Density-matrix bounds for silirene (C₂H₄Si) as the C1–C2 bond stretches, (8e, 8o)

The model geometry is C2v, with these bond lengths in Å: C1–C2 1.34; each Si–C 1.82; C1–H1, C2–H2 1.09; Si–H3, Si–H4 1.49. Angles: H3–Si–C1 122°, H1–C1–Si 155°. Dihedrals: C2–Si–C1–H1 180°, H3–Si–C1–C2 about 104°. From there C1–C2 is set to r = 1.2, 1.34, 1.5, 1.6, 1.7, 1.9 and 2.1 Å, with the other exactly given coordinates fixed. At each point H is the Coulomb Hamiltonian of 8 electrons in the 8 natural orbitals of a ¹A₁ CASSCF/cc-pVDZ solution, with 11 inner orbitals (6 a₁, 2 b₁, 3 b₂) kept full. This finite model is defined by its integrals in double precision, and its lower bounds say nothing about the continuum.

Orbitals at 1.34 Å (C2v labels; main atomic weights):
1 (a₁): σ(C–C, Si–C); C 2p 50%, C 2s 36%
2 (a₁): σ(C–C, Si–C); C 2p 75%, Si 3p 13%
3 (b₂): mixed; Si 3p 41%, C 2p 39%
4 (b₁): mixed; C 2p 94%
5 (a₂): mixed; C 2p 99%
6 (b₂): mixed; Si 3p 52%, C 2p 36%
7 (a₁): σ*(Si–C); Si 3s 31%, C 2s 18%, Si 3p 18%, non-valence 12%
8 (b₂): σ*(C1–C2); C 2p 49%, C 2s 48%

E(r) is H's lowest singlet eigenvalue, in millihartree (mEh) from −366.911 hartree. The correlation energy will mean its depth below the restricted Hartree–Fock solution of H that is reached from Φ, the closed-shell determinant of these orbitals with most weight in that state. How do the lower bounds hold up along this path, and do MP2 or coupled cluster fall below them?

Energy bounds are rounded outwards (lower ones down, upper ones up), and MP2, CCSD and CCSD(T) energies towards E. The bounds' gaps, and the percentages that follow, come from the printed numbers.

⟨H⟩ is linear in the one- and two-electron density matrices (the moments), so its minimum under conditions that every state obeys is a lower bound, here certified in interval arithmetic. The minimizing moments are called the optimum. With annihilators a, occupations n = a†a and their total N, ⟨B†B⟩ ≥ 0 for any linear combination B of monomials aa (D), a†a† (Q) or a†a (G). For aaa (T1) or a†aa (T2), the three-electron terms cancel in ⟨B†B + BB†⟩ ≥ 0. The moments are spin-invariant, and obey the sum rules ⟨X(N − 8)⟩ = ⟨XS_z⟩ = 0 for X = 1 or a†a.

Full CI gives the trial state Ψ (¹A₁), which is numerically exact, so the gaps below are the lower bounds' own slack.
r | natural occupations | weight of Φ | correlation energy | E ≤
1.2 Å | 1.99 1.97 1.96 1.96 0.04 0.04 0.02 0.01 | 0.94 | 91.4 | −67.662
1.34 Å | 1.98 1.97 1.96 1.94 0.06 0.03 0.02 0.02 | 0.93 | 102 | −101.802
1.5 Å | 1.98 1.97 1.96 1.92 0.09 0.03 0.03 0.02 | 0.92 | 114 | −88.201
1.6 Å | 1.98 1.97 1.96 1.90 0.11 0.04 0.03 0.03 | 0.90 | 123 | −67.488
1.7 Å | 1.98 1.97 1.95 1.87 0.13 0.05 0.03 0.03 | 0.89 | 133 | −43.490
1.9 Å | 1.98 1.97 1.91 1.81 0.20 0.09 0.03 0.02 | 0.84 | 155 | 4.006
2.1 Å | 1.98 1.97 1.84 1.70 0.30 0.16 0.02 0.02 | 0.77 | 181 | 42.65

Lower bounds, with each gap as a share of the correlation energy:
r | DQ | DQG | DQG+T1 | DQG+T1+T2
1.2 Å | −476 (447%) | −76.52 (9.7%) | −70.62 (3.2%) | −68.032 (0.40%)
1.34 Å | −634 (522%) | −111.52 (9.5%) | −105.20 (3.3%) | −102.279 (0.47%)
1.5 Å | −899 (711%) | −99.18 (9.6%) | −92.31 (3.6%) | −88.847 (0.57%)
1.6 Å | −1015 (770%) | −79.41 (9.7%) | −72.15 (3.8%) | −68.284 (0.65%)
1.7 Å | −1103 (797%) | −56.44 (9.7%) | −48.78 (4.0%) | −44.483 (0.75%)
1.9 Å | −1221 (790%) | −11.07 (9.7%) | −2.62 (4.3%) | 2.442 (1.0%)
2.1 Å | −1292 (737%) | 26.03 (9.2%) | 34.96 (4.2%) | 40.40 (1.2%)
mean seconds | 0.1 | 0.2 | 0.5 | 2.9

Next is the DQG optimum, uncertified. An eigenvalue is the least value of a condition's mean square over B with coefficients of norm 1 (– if above −10⁻⁵).
r | DQG gap | largest difference from Ψ's occupations | T1 eigenvalue | T2 eigenvalue | gap closed by T1
1.2 Å | 8.858 | 0.0076 | −0.0066 | −0.0091 | 67%
1.34 Å | 9.718 | 0.0099 | −0.0085 | −0.012 | 65%
1.5 Å | 10.979 | 0.014 | −0.0093 | −0.015 | 63%
1.6 Å | 11.922 | 0.017 | −0.0093 | −0.016 | 61%
1.7 Å | 12.95 | 0.020 | −0.011 | −0.016 | 59%
1.9 Å | 15.076 | 0.020 | −0.013 | −0.020 | 56%
2.1 Å | 16.62 | 0.0083 | −0.018 | −0.029 | 54%

At 1.34 Å, Ψ has the leading weights |22220000⟩ 0.933, |22202000⟩ 0.019, |21120110⟩ 0.0085 (digits are occupations of that point's natural orbitals, in order). The DQG optimum violates T1, for example on orbitals 3, 4, 5 [mixed]. Take B₁ = a₄↑a₃↓a₃↑ and B₂ = a₅↓a₅↑a₄↑ (braces are anticommutators).
rounded mean of | Ψ | DQG
{B₁†, B₁} = n₃↑n₃↓n₄↑ + (1−n₃↑)(1−n₃↓)(1−n₄↑) = 1 − n₃↑ − n₃↓ − n₄↑ + n₃↑n₃↓ + n₃↑n₄↑ + n₃↓n₄↑ | 0.948 | 0.953
{B₂†, B₂} = n₄↑n₅↑n₅↓ + (1−n₄↑)(1−n₅↑)(1−n₅↓) | 0.001 | 0.001
{B₁†, B₂} = [n₄↑ + (1−n₄↑)]a†₃↑a†₃↓a₅↓a₅↑ = a†₃↑a†₃↓a₅↓a₅↑ | −0.024 | −0.064
In the last column the cross term's size exceeds the Cauchy–Schwarz limit √(0.953×0.001) = 0.031. For B = B₁ + 10B₂, ⟨B†B + BB†⟩ = 0.953 + 100×0.001 − 20×0.064 = −0.227, against 0.568 in Ψ. Alone, this 2×2 block gives E ≥ −111.35, closing 1.7% of the gap.

That optimum also violates T2, for example on orbitals 2 [σ(C–C, Si–C)] and 3, 4, 5, 6 [mixed]. Take B₁ = a†₃↓a₆↑a₅↓, B₂ = a†₄↑a₃↑a₂↑ and B₃ = a†₅↑a₆↑a₃↑, with {B₁†, B₂} = 0.
rounded mean of | Ψ | DQG
{B₁†, B₁} = (1−n₃↓)n₅↓n₆↑ + n₃↓(1−n₅↓)(1−n₆↑) = n₃↓ − n₃↓n₅↓ − n₃↓n₆↑ + n₅↓n₆↑ | 0.9482 | 0.9568
{B₂†, B₂} = n₂↑n₃↑(1−n₄↑) + (1−n₂↑)(1−n₃↑)n₄↑ | 0.0274 | 0.0296
{B₃†, B₃} = n₃↑(1−n₅↑)n₆↑ + (1−n₃↑)n₅↑(1−n₆↑) | 0.0078 | 0.0038
{B₁†, B₃} = [n₆↑ + (1−n₆↑)]a†₅↑a†₅↓a₃↓a₃↑ = a†₅↑a†₅↓a₃↓a₃↑ | −0.0242 | −0.0643
{B₂†, B₃} = −[n₃↑ + (1−n₃↑)]a†₂↑a†₅↑a₆↑a₄↑ = −a†₂↑a†₅↑a₆↑a₄↑ | 0.0099 | 0.0120
For B = B₁ − 3B₂ + 9B₃, the last column gives ⟨B†B + BB†⟩ = 0.9568 + 9×0.0296 + 81×0.0038 − 18×0.0643 − 54×0.0120 = −0.2744, against 0.8564 in Ψ. Alone, this 3×3 block gives E ≥ −111.40, closing 1.2% of the gap.

At 2.1 Å, where the DQG gap is largest in mEh, Ψ has the leading weights |22220000⟩ 0.768, |22202000⟩ 0.103, |22111100⟩ 0.044. The DQG optimum violates T1, for example on orbitals 3 [σ(C1–C2)], 4, 5 [mixed] and 6 [σ*(C1–C2)]. Take B₁ = a₆↓a₆↑a₃↑ and B₂ = a₆↑a₅↑a₄↓.
rounded mean of | Ψ | DQG
{B₁†, B₁} = n₃↑n₆↑n₆↓ + (1−n₃↑)(1−n₆↑)(1−n₆↓) = 1 − n₃↑ − n₆↑ − n₆↓ + n₃↑n₆↑ + n₃↑n₆↓ + n₆↑n₆↓ | 0.003 | 0.002
{B₂†, B₂} = n₄↓n₅↑n₆↑ + (1−n₄↓)(1−n₅↑)(1−n₆↑) | 0.003 | 0.000
{B₁†, B₂} = −[n₆↑ + (1−n₆↑)]a†₃↑a†₆↓a₅↑a₄↓ = −a†₃↑a†₆↓a₅↑a₄↓ | 0.001 | 0.008
In the last column B₂ has a mean square of about zero, which by Cauchy–Schwarz leaves no room for such a cross term. For B = B₁ − B₂, ⟨B†B + BB†⟩ = 0.002 + 0.000 − 2×0.008 = −0.014, against 0.004 in Ψ. Alone, this 2×2 block gives E ≥ 26.40, closing 2.2% of the gap.

That optimum also violates T2, for example on orbitals 3 [σ(C1–C2)], 4, 5 [mixed] and 6 [σ*(C1–C2)]. Take B₁ = a†₃↓a₄↑a₃↑ and B₂ = a†₅↓a₆↑a₃↑.
rounded mean of | Ψ | DQG
{B₁†, B₁} = n₃↑(1−n₃↓)n₄↑ + (1−n₃↑)n₃↓(1−n₄↑) = n₃↓ − n₃↑n₃↓ + n₃↑n₄↑ − n₃↓n₄↑ | 0.005 | 0.004
{B₂†, B₂} = n₃↑(1−n₅↓)n₆↑ + (1−n₃↑)n₅↓(1−n₆↑) | 0.002 | −0.002
{B₁†, B₂} = [n₃↑ + (1−n₃↑)]a†₄↑a†₅↓a₆↑a₃↓ = a†₄↑a†₅↓a₆↑a₃↓ | −0.001 | −0.008
The last column's −0.002 for B₂ is already impossible, and the cross term makes it worse. For B = B₁ + B₂, ⟨B†B + BB†⟩ = 0.004 − 0.002 − 2×0.008 = −0.014, against 0.005 in Ψ. Alone, this 2×2 block gives E ≥ 26.33, closing 1.8% of the gap.

MP2, CCSD (iterated from the CISD amplitudes) and CCSD(T) are floating-point values for the same H, on the restricted Hartree–Fock solution that Φ relaxes to.
r | HOMO–LUMO gap (hartree) | MP2 | CCSD | CCSD(T)
1.2 Å | 0.77 | −50.0 | −67.08 | −67.34
1.34 Å | 0.69 | −83.9 | −100.97 | −101.28
1.5 Å | 0.59 | −70.6 | −86.90 | −87.30
1.6 Å | 0.53 | −50.3 | −65.76 | −66.23
1.7 Å | 0.49 | −27.0 | −41.3 | −41.77
1.9 Å | 0.41 | 18.0 | 7.7 | 7.0
2.1 Å | 0.35 | 53.0 | 48.0 | 47.0
All the values shown lie above the upper bounds, and so above E.

One point's lower bound and another's upper bound enclose E(2.1 Å) − E(1.34 Å), which the trial energies put at 144.452.
conditions | at least | at most | width over that
DQG | 26.03 − (−101.802) = 127.832 | 42.65 − (−111.52) = 154.17 | 18%
DQG+T1 | 34.96 − (−101.802) = 136.762 | 42.65 − (−105.20) = 147.85 | 7.7%
DQG+T1+T2 | 40.40 − (−101.802) = 142.202 | 42.65 − (−102.279) = 144.929 | 1.9%
DQG proves that 1.34 Å is the lowest of these points in this orbital space, whereas DQ cannot rule out 1.2 Å, 1.5 Å, 1.6 Å, 1.7 Å, 1.9 Å or 2.1 Å.